Stability against breakup of charges (+3, −3, +4, −3) of masses (3, 1.5, 1, 1)

Four point charges move in continuous three-dimensional space, with H = Σ pᵢ²/2mᵢ + Σᵢ<ⱼ qᵢqⱼ/rᵢⱼ and ħ = 1. Particles 1 to 4 have charges +3, −3, +4, −3 and masses 3, 1.5, 1, 1. E is the bottom of the spectrum, at zero total momentum. Labels such as 12 name groups of particles. Is there a bound state, and by how much?

All bounds are rounded outwards (lower ones down, upper ones up), with T and the required −V rounded up. Percentages come from the printed numbers and, except the first trial function's, are rounded down.

By the HVZ theorem the continuum starts at the lowest breakup into two fragments. A trial energy proves binding only against lower bounds on those. A fragment with no attraction counts as 0, and a pair with attraction −g/r and ν = 1/mᵢ + 1/mⱼ has −g²/(2ν). Triples are bounded below by a verified local energy (Barta) or by their pairs. Upper bounds come from Gaussians or from their own breakups. Rounded outwards:
12: g = 9, ν = 1, energy −40.5
14: g = 9, ν = 4/3, energy −30.375
23: g = 12, ν = 5/3, energy −43.2
34: g = 12, ν = 2, energy −36
123: [−43.271, −43.200], not shown to be below its pair 23
124: [−40.560, −40.500], not shown to be below its pair 12
134: [−36.057, −36.000], not shown to be below its pair 34
234: [−49.792, −49.612], at least 14% below its pair 23

The breakups are:
fragments | their charges | energy
12 + 34 | 0, +1 | −76.5
14 + 23 | 0, +1 | −73.575
234 + 1 | −2, +3 | [−49.792, −49.612]
123 + 4 | +4, −3 | [−43.271, −43.200]
124 + 3 | −3, +4 | [−40.560, −40.500]
134 + 2 | +4, −3 | [−36.057, −36.000]
13 + 24 | +7, −6 | 0
The lowest is 12 + 34.

A first trial function is exp(−Σ aᵢⱼrᵢⱼ²), with a₁₂ = 23, a₁₄ = 0.087, a₂₃ = 0.099, a₃₄ = 10 and the rest zero. Its kinetic energy is (3/2)Σaν ≈ (3/2)(23 × 1 + 0.087 × 4/3 + 0.099 × 5/3 + 10 × 2) ≈ 64.9. Each ⟨1/r⟩ is √(8/(πΩ)), where Ω is the pair's resistance in a network of conductances aᵢⱼ: Ω₁₂ = 0.04339, Ω₁₃ = 5.411, Ω₁₄ = 5.417, Ω₂₃ = 5.408, Ω₂₄ = 5.414, Ω₃₄ = 0.09954. The potential energy is −9 × 7.661 + 12 × 0.6860 − 9 × 0.6856 − 12 × 0.6862 + 9 × 0.6858 − 12 × 5.058 ≈ −129.6. The total, about −64.7, is 15% short of −76.500.

Sums of such Gaussians, with every aᵢⱼ locally optimized as a random search adds terms, under a growing cap on their widths, give in ball arithmetic the upper bounds U. Margins are relative, and rounded down.
Gaussians | U | margin below −76.500 | seconds
1 | −62.3 | −18.6% | 0.06
3 | −71.2 | −6.93% | 0.2
8 | −73.3 | −4.19% | 0.6
20 | −73.553 | −3.86% | 1.3
60 | −77.561 | 1.38% | 2.7
200 | −77.655 | 1.50% | 13
With one Gaussian, this search didn't improve on the function above.

U first passes −76.500 with 60 Gaussians. The system is bound, by at least 1.15. A separate splitting of H into triples gives E ≥ −87.06, so the binding energy is at most 10.6.

In the last trial state (⟨1/r⟩ is rounded so as to raise the energy, and ⟨r⟩ is uncertified):
pairs | qᵢqⱼ | ⟨1/r⟩ | ⟨r⟩ | ⟨r⟩ of the pair alone
12 | −9 | 7.2941 | 0.227 | 0.167
13 | +12 | 2.9410 | 0.464 | –
14 | −9 | 4.1338 | 0.413 | 0.222
23 | −12 | 4.3602 | 0.406 | 0.208
24 | +9 | 3.0341 | 0.463 | –
34 | −12 | 5.2279 | 0.294 | 0.250
Its potential energy is thus V ≤ −155.30, and its kinetic energy is found to be T ≤ 35.136/m₁ + 36.127/m₂ + 21.690/m₃ + 20.171/m₄. For other masses the same state, best dilated, gives E ≤ −V²/(4T). That proves binding if it's below each breakup whose fragments don't have opposite charges, since a 1/r tail binds any that do. For example:
change | T | E ≤ | those breakups ≥ | verdict
m₁ × 0.8 | 80.586 | −74.82 | −73.39 (12 + 34) | bound
m₁ × 1.25 | 75.316 | −80.05 | −79.40 (12 + 34) | bound
m₂ × 0.8 | 83.679 | −72.05 | −70.72 (12 + 34) | bound
m₂ × 1.25 | 72.841 | −82.77 | −82.74 (12 + 34) | bound
m₃ × 0.8 | 83.081 | −72.57 | −72.50 (12 + 34) | bound
m₃ × 1.25 | 73.320 | −82.23 | −80.50 (12 + 34) | bound
m₄ × 0.8 | 82.701 | −72.90 | −72.50 (12 + 34) | bound
m₄ × 1.25 | 73.624 | −81.89 | −80.50 (12 + 34) | bound
At the original masses it's enough that −V ≥ 154.16 > √(4 × 77.658 × 76.500). The repulsions add up to at most 62.60 and can only raise thresholds, so they could all be 1.8% stronger.

Suppose that only one level of the trial state's symmetry lay below ρ = −76.500, which isn't proved. With the state's variance of 261 and ρ − U ≥ 1.15, Temple's inequality would give E ≥ −77.6557 − 261/1.15 ≥ −305, no better than −87.06. A further calculation, which weights the residual by the inverse kinetic energy (Lehmann and Goerisch), would give −78.378. Without the hypothesis, this shows only that some level lies between that value and ρ.